Electron capture from N⁶⁺ (n = 3) into Ne⁹⁺ (n = 4)

An electron in ℝ³ has H = −½Δ − 10/r_A − 7/r_B in atomic units, with A and B fixed R apart. In ξ = (r_A+r_B)/R and η = (r_B−r_A)/R, the level 4fδ of NeN¹⁶⁺ has axial angular momentum m = 2, no node in ξ and one node in η, and 5gδ has one more in η (the names are those of the united atom). How close do their energies E come for 4.5 ≤ R ≤ 7?

Bounds are rounded outwards (lower ones down, upper ones up). Percentages and the tables' bounds on the gap come from the printed numbers.

A's n = 4 parabolic state with n₁ = 0, n₂ = 1 has E ≈ −25/8 − 7/R − 21/(5R²) + 126/(25R³), and B's n = 3 state with n₂ = 0 has E ≈ −49/18 − 10/R + 360/(49R³). To order 1/R these uncertified curves meet at 3/(29/72) = 7.45, and with all their terms at 5.26. Their combinations have 1 + 0 = 1 or 2 nodes in η.

With E = −2p²/R², 2r_Ar_B(H−E) is the sum of X = −∂(ξ²−1)∂ + 4/(ξ²−1) + p²(ξ²−1) − 17Rξ on ξ > 1 and Y = −∂(1−η²)∂ + 4/(1−η²) + p²(1−η²) − 3Rη on |η| < 1. Both levels use X's lowest eigenvalue α, with Y's second or third β. Those never coincide, so 4fδ and 5gδ can't cross. As α + β grows with p and vanishes at a level, the level is above a trial energy exactly when α + β > 0 there. On Laguerre and Legendre series, X and Y are diagonal plus a sum of squares. Dropping the squares beyond a cut gives exact floors under α and β, and zeroing the coefficients beyond it gives ceilings.
At R = 5.8 and p = 8.64, 4fδ has α ≤ −62.08 and β ≤ 61.91, so α + β ≤ −0.17, and 5gδ has α ≥ −62.1 and β ≥ 62.2, so α + β ≥ 0.1. In Y, 74.65(1−η²) − 17.40η crests at η = −0.12 with the value 75.7, 13.8 above 4fδ's β ≈ 61.9, so the electron has to tunnel from B to A.

At 5.8, cuts at N Laguerre and L Legendre terms give:
N | L | 4fδ | 5gδ | apart by at least | time
2 | 4 | [−11.1, −4.2] | [−10.3, −3.7] | overlap | 10 ms
2 | 6 | [−5.94, −4.42] | [−5.43, −4.22] | overlap | 10 ms
2 | 8 | [−4.90, −4.43] | [−4.48, −4.40] | overlap | 10 ms
2 | 10 | [−4.482, −4.445] | [−4.454, −4.426] | overlap | 10 ms
3 | 12 | [−4.4492, −4.4487] | [−4.4293, −4.4290] | 0.0194 | 10 ms
4 | 14 | [−4.4488, −4.4487] | [−4.4291, −4.4290] | 0.0196 | 10 ms

From 4.5 to 7 the two trade places. The last column has each one's probability (uncertified) of being on B's side of the crest in Y's potential.
R | 4fδ | 5gδ | gap ≤ | on B
4.5 | [−4.97, −4.96] | [−4.84, −4.83] | 0.14 | 0.71, 0.30
5 | [−4.727, −4.726] | [−4.660, −4.659] | 0.068 | 0.72, 0.28
5.6 | [−4.508, −4.507] | [−4.484, −4.483] | 0.025 | 0.49, 0.51
5.8 | [−4.44877, −4.44876] | [−4.42905, −4.42904] | 0.0198 | 0.24, 0.76
6 | [−4.398, −4.397] | [−4.376, −4.375] | 0.023 | 0.08, 0.92
6.5 | [−4.291, −4.290] | [−4.250, −4.249] | 0.042 | <0.01, >0.99
7 | [−4.202, −4.201] | [−4.142, −4.141] | 0.061 | <0.01, >0.99

A table says nothing between its rows, but the product RE falls as R grows, by the virial theorem. So on a stretch [x, y] the gap is at least (y × 5gδ's floor at y − x × 4fδ's ceiling at x)/y. For instance,
on [6.908, 7], (6.908×4.216 − 7×4.142)/7 ≥ 0.0185;
on [6.823, 6.908], (6.823×4.231 − 6.908×4.16)/6.908 ≥ 0.0189;
on [6.745, 6.823], (6.745×4.245 − 6.823×4.178)/6.823 ≥ 0.0184;
on [5.805, 5.82], (5.805×4.4474 − 5.82×4.4237)/5.82 ≥ 0.0122;
on [5.79, 5.805], (5.79×4.4514 − 5.805×4.4277)/5.805 ≥ 0.0121;
on [5.775, 5.79], (5.775×4.4556 − 5.79×4.4318)/5.79 ≥ 0.0122;
on [4.61, 4.73], (4.61×4.906 − 4.73×4.75)/4.73 ≥ 0.0315;
on [4.5, 4.61], (4.5×4.96 − 4.61×4.8)/4.61 ≥ 0.0416.
65 stretches prove a gap of at least 0.0100, 163 stretches (2.7 s) prove 0.0180, and 375 stretches (6.3 s) prove 0.0194. So the least gap is in [0.0194, 0.0198], which fixes it to 2.1%; its top end is 0.73% of N⁶⁺'s n = 3 binding energy.